The fourth [3,1]P° level of four electrons on a many-valley donor of charge 10, by projecting the repulsion

In an isotropic effective-mass model, four electrons with spin and valley labels are bound to a fixed charge Z = 10. In the continuum and in effective hartree, H = Σᵢ(pᵢ²/2 − 10/rᵢ) + Σᵢ<ⱼ 1/rᵢⱼ. The sector [3,1]P° has an orbital function of Young symmetry [3,1] (three electrons can share an orbital, but not four), L = 1 and odd parity, with multiplets at E₁ ≤ E₂ ≤ …. Enclose E₄.

Bounds and ranges are rounded outwards (lower ends down, upper ends up), with the blocks' levels rounded down. The shares kept and each step's gap come from the printed numbers.

Without repulsion the orbitals lie at −50/n², and [3,1]P° begins with 1s³2p at −162.5; 1s³3p at −155.556; 1s³4p at −153.125; 1s³5p at −152; 1s³6p at −151.389. So E₄ ≥ −152. As Z → ∞ the fourth level becomes 1s³5p. The hydrogenic Slater integrals of 1s³5p, in units of Z, are F⁰ = 5/8 for 1s²; F⁰ = 0.03949, G¹ = 0.002787 for 1s5p.

For a projector P on pair functions, Cauchy–Schwarz gives 1/r₁₂ ≥ P(P r₁₂ P)⁻¹P (Bazley). With a single function this replaces ⟨1/r₁₂⟩ by 1/⟨r₁₂⟩. At Z = 10 the six pairs of 1s³5p [3,1]P° are:
pair | number | ⟨1/r₁₂⟩ | ⟨r₁₂⟩ | share kept
1s² [2]S | 3 | F⁰ = 6.250 | 0.2188 | 73%
1s5p [1,1]P° | 2 | F⁰ − G¹/3 = 0.3856 | 3.654 | 71%
1s5p [2]P° | 1 | F⁰ + G¹/3 = 0.4042 | 3.653 | 68%
Summed over pairs, that keeps 14.5 of a repulsion of 19.9.

Let P cover all pairs from 1s, 2p–5p, so that an electron outside this set feels no repulsion. Lower all omitted orbitals of each l to the first of them, written for instance ≥6p (Fox). This comparison Hamiltonian splits into blocks. The inner block, with all four in the set, has 108 states, starting at −142.900, −139.117, −137.816 and −137.045. The others have infinitely degenerate levels. Here are the lowest few, one for each symmetry of the core, which is named by its largest component:
1s³ [3]S + ≥6p: −136.195 − 50/36 ≥ −137.584
1s²2p [2,1]P° + ≥2s: −103.981 − 50/4 ≥ −116.481
The first undercuts −137.045, so E₄ ≥ −137.584.

Next we add hydrogenic shells or compact orbitals r^(l+j) exp(−20r), j = 0, 1, …, whose one-electron levels are also replaced by lower bounds. Compact (1,1) means one s and one p in all. At each step E₄ lies above the lesser of the two block columns, and below full CI in the same orbitals, all verified in interval arithmetic. Gaps are relative to 18.971, the best CI energy's rise above −152, and times leave out the integrals and the other moves.
step | added | states | inner block's fourth level | lowest other block | CI | gap | seconds | other moves tried, and their gaps
1 | 1s, 2p–5p | 108 | −137.045 | [3]S + ≥6p at −137.584 | −130.742 | 36% | 0.06 | –
2 | compact (1,1) | 430 | −134.390 | [3]S + ≥6p at −134.918 | −131.096 | 20% | 0.07 | 6p–7p: 26%
3 | 6p–7p | 1120 | −134.552 | [3]S + ≥8p at −134.309 | −132.531 | 11% | 0.2 | compact (2,2,1): 13%
4 | compact (2,2,1) | 4424 | −133.729 | [3]S + ≥8p at −133.490 | −132.873 | 4.5% | 0.5 | 8p: 11%
5 | compact (3,3,2,1) | 13542 | −133.472 | [3]S + ≥8p at −133.239 | −132.991 | 2.5% | 2.6 | 8p: 4.5%; 3d: 4.5%
6 | compact (5,4,3,2) | 36918 | −133.365 | [3]S + ≥8p at −133.137 | −133.029 | 1.8% | 10 | 8p: 2.5%; 3d: 2.5%
Step 3 moves the limiting block's ≥6p to ≥8p, worth 50(1/36 − 1/64) = 0.608, and the bound, now set by the inner block, gains 0.366. Thus −133.365 ≤ E₄ ≤ −133.029, from step 6.

These diagnostics are uncertified, and use unrounded values. The last CI state's repulsion of 18.0 comes mainly from the pair symmetries below. The fourth column is the share that the projection misses in each step's own CI state. The last is how far the fourth inner level, whichever state that then is, falls if this symmetry's repulsion is dropped.
symmetry | pairs | repulsion | missed at steps 1–6 | fall
[2]S | 3.00 | 17.1 | 26%, 6.6%, 6.5%, 3.1%, 2.2%, 1.7% | 17.6
[1,1]P° | 2.00 | 0.532 | 32%, 22%, 2.3%, 1.2%, 0.63%, 0.45% | 0.636
[2]P° | 1.00 | 0.282 | 40%, 25%, 3.7%, 1.9%, 1.0%, 0.77% | 0.322
In all 0.30 is missed, 98% of it in [2]S pairs, against a last gap of 0.336. Traces aside, the CI state (in brackets, the inner block's) has 2.999 (2.999) s and 1.001 (1.001) p electrons, and in unscreened orbitals it includes 72% (59%) 1s³6p, 15% (25%) 1s³5p, 8.3% (10%) 1s³4p and 2.7% (2.8%) 1s³3p.

The [3,1]P° continuum starts at the lowest [3]S level of three electrons, which a separate calculation puts in [−132.06, −132.05]. So E₄ is bound by 0.96 to 1.32. Step 6's other eigenvalues put E₁ in [−138.725, −138.326], E₂ in [−135.171, −134.801] and E₃ in [−133.936, −133.585]. With the inner block's next level in place of its fourth, the best step gives only E₅ ≥ −133.137, which proves no gap above E₄.

Beyond first order, Δ = E₄ + (38/25)Z² − 1.99255Z lies in [−1.291, −0.954]. Projection and CI at other charges give:
Z = 6 (1s, 2p–7p + 14 compact): E₄ in [−43.989, −43.726], Δ in [−1.225, −0.961]
Z = 18 (1s, 2p–7p + 14 compact): E₄ in [−458.286, −457.510], Δ in [−1.672, −0.895]